Pairing of 7 active electrons in levels of a ring: quasi-spin bounds

Above three frozen levels, the model keeps four levels (m=±3, m=±4, m=±5, m=±6) at ε = 0, 7, 16, 27 (in model units), with room for 2, 2, 2, 2 time-reversed pairs. Of the 7 electrons, one in m=±3 stays unpaired (seniority 1), and its fixed energy 0 is left out. With p_j pairs in level j, and S₊ = Σ S_j₊ creating a pair in any state,
H = 14 p₂ + 32 p₃ + 54 p₄ − G S₊S₋, G = 10.
Bound the lowest energy E in this sector.

Bounds are rounded outwards (lower ones down, upper ones up), and the terms that go into them to the safe side. Gaps come from the printed numbers, unless stated otherwise.

Blocking leaves Ω = 1, 2, 2, 2 places for 3 pairs. The levels are quasi-spins 1/2, 1, 1, 1, with S_j₊S_j₋ = p_j(Ω_j − p_j + 1). The Fermi sea p = (1, 2, 0, 0) gives E ≤ 28 − 10·(1·1 + 2·1) = −2. The total quasi-spin is ≤ 7/2, so its Casimir gives S₊S₋ ≤ 3·5 = 15 and E ≥ 28 − 10·15 = −122. The state φ that attains 15 fills each level to 3/7, and has energy (3/7)·200 − 150 ≤ −64.2.

Cauchy–Schwarz. With weights w = 0.22, 0.32, 0.26, 0.2 of sum 1, S₊S₋ ≤ Σ S_j₊S_j₋/w_j, so H ≥ Σ f_j(p_j) with convex f_j:
f₁ = −(10/0.22) p(2 − p), increments −45.5
f₂ = 14 p − (10/0.32) p(3 − p), increments −48.5, 14.0
f₃ = 32 p − (10/0.26) p(3 − p), increments −44.9, 32.0
f₄ = 54 p − (10/0.2) p(3 − p), increments −46.0, 54.0
The 3 smallest increments end at −45.5 (next: −44.9) and give p = (1, 1, 0, 1), so E ≥ −45.46 − 48.5 + 0 − 46 ≥ −140.0.

Schur complement. The state φ draws 3 of 7 places without replacement, so its energy variance is (3·4/6)·[8272/7 − (200/7)²] ≤ 730.78. Orthogonal to φ the quasi-spin is ≤ 5/2, so S₊S₋ ≤ 2·4 and H ≥ 28 − 10·8 = −52. With φ's energy rounded down, the lower root of (−64.29 − E)(−52 − E) = 730.78 gives E ≥ −85.9.

Two-level pieces. Write H as a sum of three pieces, each with one step of the spectrum and a share of G, so that E is at least the sum of their minima. With q pairs above level k, a piece is tridiagonal in q, for two quasi-spins that Perron–Frobenius makes maximal.
k | piece | quasi-spins | q | lowest ≥
1 | 14 q − 1.9 S₊S₋ | 1/2, 3 | 2 to 3 | 4.21
2 | 18 q − 4.2 S₊S₋ | 3/2, 2 | 0 to 3 | −37.67
3 | 22 q − 3.9 S₊S₋ | 5/2, 1 | 0 to 2 | −46.00
Piece 1 has diagonal (7.1, 19.2) and off-diagonal −1.9·(√12). Shifted by −4.21, its pivots are 2.89, 0.00038 > 0.
Piece 2 has diagonal (−12.6, −15.6, −1.8, 28.8) and off-diagonal −4.2·(√12, √24, √18). Shifted by 37.67, its pivots are 25.1, 13.6, 4.80, 0.33 > 0.
Piece 3 has diagonal (−35.1, −17, 16.7) and off-diagonal −3.9·(√18, 4). Shifted by 46.00, its pivots are 10.9, 3.88, 0.020 > 0.
Summing all three, E ≥ −79.46.

Barta. No off-diagonal element of H is positive, so E is at least the least local energy Hψ/ψ of any ψ > 0. With the amplitude Π x_j^p_j on each placement of the 3 pairs, Hψ/ψ = Σ 2ε_j p_j − G[3 + (Σ p_j/x_j)(Σ (Ω_j − p_j) x_j)]. For x = 1, 0.845, 0.631, 0.492, the five lowest of the 13 fillings p and the highest are
(0, 0, 1, 2): 140 − 10·(3 + 5.6499·3.321) ≥ −77.64
(1, 2, 0, 0): 28 − 10·(3 + 3.36687·2.246) ≥ −77.62
(0, 0, 2, 1): 118 − 10·(3 + 5.2021·3.182) ≥ −77.54
(1, 0, 2, 0): 64 − 10·(3 + 4.1696·2.674) ≥ −77.50
(1, 1, 1, 0): 46 − 10·(3 + 3.76822·2.46) ≥ −76.70
(0, 2, 0, 1): 82 − 10·(3 + 4.3994·2.754) ≥ −69.16
So E ≥ −77.64.

The projected BCS state (S₁₊ + 0.82 S₂₊ + 0.62 S₃₊ + 0.46 S₄₊)³|blocked⟩/3! has a squared norm of about 3.91, the t³ coefficient of (1 + t) (1 + 0.6724 t)² (1 + 0.3844 t)² (1 + 0.2116 t)². It has ⟨p⟩ ≈ 0.659, 1.10, 0.767, 0.477 and, from unrounded values, Σ 2ε_j⟨p_j⟩ ≤ 65.6876 and ⟨S₊S₋⟩ ≥ 14.01287, so E ≤ 65.6876 − 10·14.01287 ≤ −74.441. Barta's least and greatest local energies Hψ/ψ for a converged ψ > 0 (13 components, 6 ms) give −74.464 ≤ E ≤ −74.463, with ⟨p⟩ ≈ 0.658, 1.09, 0.769, 0.480. That upper bound is a gain of 72.463 on the sea, of which this projected state misses 0.030%.

The column G = 10 gives the gap from each lower bound above to −74.463, as a share of that gain. The other two use their own gains, and retuned, unrounded bounds.
method | G = 2.5 | G = 10 | G = 40 | time
Casimir | 590% | 66% | 13% | <1 ms
Cauchy–Schwarz | 289% | 90% | 57% | 10 ms
Schur | 500% | 16% | 0.15% | <1 ms
two-level pieces | 89% | 6.9% | 0.33% | 20 ms
Barta | 66% | 4.4% | 0.22% | 20 ms